Temple and Lehmann bounds for a linear potential with an exponential centre in the p wave

In the continuum in three dimensions, H = −∇² + V(r) (ħ = 1, mass ½), with V(r) = r + 8e^(−r). Bound the lowest level E with ℓ = 1, using N-term polynomials in r times r² e^(−0.9r) or in r² times r² e^(−0.15r²) as reduced radial functions. Errors are relative to the kinetic energy.

Bounds are rounded outwards (lower ones down, upper ones up), and Temple's parameter ρ is rounded down. Errors and the gap come from the printed numbers.

Temple's bound, E ≥ ⟨H⟩ − σ²/(ρ − ⟨H⟩) with σ² = ⟨H²⟩ − ⟨H⟩², follows from (H − E)(H − ρ) ≥ 0. It needs a ρ above ⟨H⟩ and no higher than the rest of this sector's spectrum. Interval arithmetic shows V + 2/r² ≥ 16.329 + 0.017672/sinh²(0.094r) − 13.99436844 sech²(0.094r). That Pöschl–Teller potential, a constant plus α²s(s − 1)/sinh²(αr) − α²b(b + 1) sech²(αr) with α = 0.094, s = 2 and b = 39.3, adds −α²(b − s − 2n)² to that constant for n nodes. It therefore has its second level at 16.329 − (0.094·35.3)² ≈ 5.319, so take ρ = 5.31. For reference, node counting gives 4.2095067 < E < 4.2095068, with a kinetic energy near 0.716. The tables give the N-term Ritz upper bound, that state's variance and Temple bound, and Lehmann's lower bound. Brackets give errors from the middle of the node count's interval.

For u = r² e^(−0.9r), Hu/u = 3.6/r − 0.81 + r + 8e^(−r). ⟨1/r⟩ = 9/20 = 0.45, ⟨r⟩ = 25/9 ≈ 2.77778 and ⟨e^(−r)⟩ = 59049/537824 ≈ 0.109792, so ⟨H⟩ ≈ 4.46612. The square is 12.96/r² − 5.832/r + 7.8561 − 1.62r + r² + 57.6e^(−r)/r − 12.96e^(−r) + 16r e^(−r) + 64e^(−2r), so ⟨H²⟩ ≈ 3.499 − 2.624 + 7.856 − 4.500 + 9.259 + 4.427 − 1.423 + 3.137 + 1.526 ≈ 21.157 and σ² ≈ 1.211. Temple subtracts 1.211/0.8439 ≈ 1.435.
With u normalized and ru added, the matrices of 1, H and H² are S ≈ [[1, 2.77778], [2.77778, 9.25926]], H ≈ [[4.46612, 12.1777], [12.1777, 42.8692]] and G ≈ [[21.1573, 54.4937], [54.4937, 206.22]]. From the unrounded entries, Ritz's equation is λ² − 10.7362λ + 27.9690 ≈ 0. Lehmann's bound, the best Temple bound in the span, is the root below ρ of det(G − ρH − λ(H − ρS)), here λ² − 13.9289λ + 37.3571 ≈ 0.
N | Ritz | its σ² | its Temple bound | Lehmann
1 | 4.467 (36%) | 1.21 | 3.03 (165%) | 3.03 (165%)
2 | 4.448 (33%) | 0.911 | 3.391 (114%) | 3.625 (82%)
3 | 4.263 (7.5%) | 0.227 | 4.046 (23%) | 4.097 (16%)
4 | 4.235 (3.6%) | 0.282 | 3.972 (33%) | 4.107 (14%)
6 | 4.2163 (0.95%) | 0.0448 | 4.175 (4.8%) | 4.192 (2.4%)
8 | 4.2111 (0.22%) | 0.0330 | 4.181 (4.0%) | 4.199 (1.5%)
At N = 8 (60 ms), the Ritz state's innermost 1% of probability carries 81% of σ², and its outermost 1% carries 6%.

For u = r² e^(−0.15r²), Hu/u = 1.5 + r − 0.09r² + 8e^(−r). ⟨r⟩ = 8√30/(9√π) ≈ 2.746839, ⟨r²⟩ = 25/3 ≈ 8.333333 and ⟨e^(−r)⟩ ≈ 0.09138653, so ⟨H⟩ ≈ 4.227931. The square is 2.25 + 3r + 0.73r² − 0.18r³ + 0.0081r⁴ + 24e^(−r) + 16r e^(−r) − 1.44r²e^(−r) + 64e^(−2r), so ⟨H²⟩ ≈ 2.250000 + 8.240516 + 6.083333 − 4.944310 + 0.787500 + 2.193277 + 3.036425 − 0.641175 + 0.940121 ≈ 17.94569 and σ² ≈ 0.07029. Temple subtracts 0.07029/1.082 ≈ 0.06496.
Adding r²u gives S ≈ [[1, 8.33333], [8.33333, 97.2222]], H ≈ [[4.22793, 34.7805], [34.7805, 440.311]] and G ≈ [[17.9457, 144.738], [144.738, 2025.44]]. From the unrounded entries, Ritz's equation is λ² − 9.78066λ + 23.4692 ≈ 0. Lehmann's is λ² − 10.1589λ + 24.9977 ≈ 0.
N | Ritz | its σ² | its Temple bound | Lehmann
1 | 4.22794 (2.6%) | 0.07029 | 4.162 (6.6%) | 4.162 (6.6%)
2 | 4.223 (1.9%) | 0.0537 | 4.173 (5.1%) | 4.183 (3.7%)
3 | 4.2155 (0.84%) | 0.0305 | 4.187 (3.1%) | 4.192 (2.4%)
4 | 4.2118 (0.32%) | 0.0144 | 4.198 (1.6%) | 4.2008 (1.2%)
6 | 4.20989 (0.054%) | 0.00353 | 4.2066 (0.41%) | 4.2069 (0.36%)
8 | 4.209599 (0.013%) | 0.00117 | 4.20853 (0.14%) | 4.20857 (0.13%)
At N = 8 (1.5 s), the Ritz state's innermost 1% of probability carries 56% of σ², and its outermost 1% carries 11%. The node count's ρ = 5.53 would take Lehmann's bound to 4.20919 (0.044%).

With ρ = 5.31, the tables give at best 4.20857 ≤ E ≤ 4.209599, a gap of 0.14%.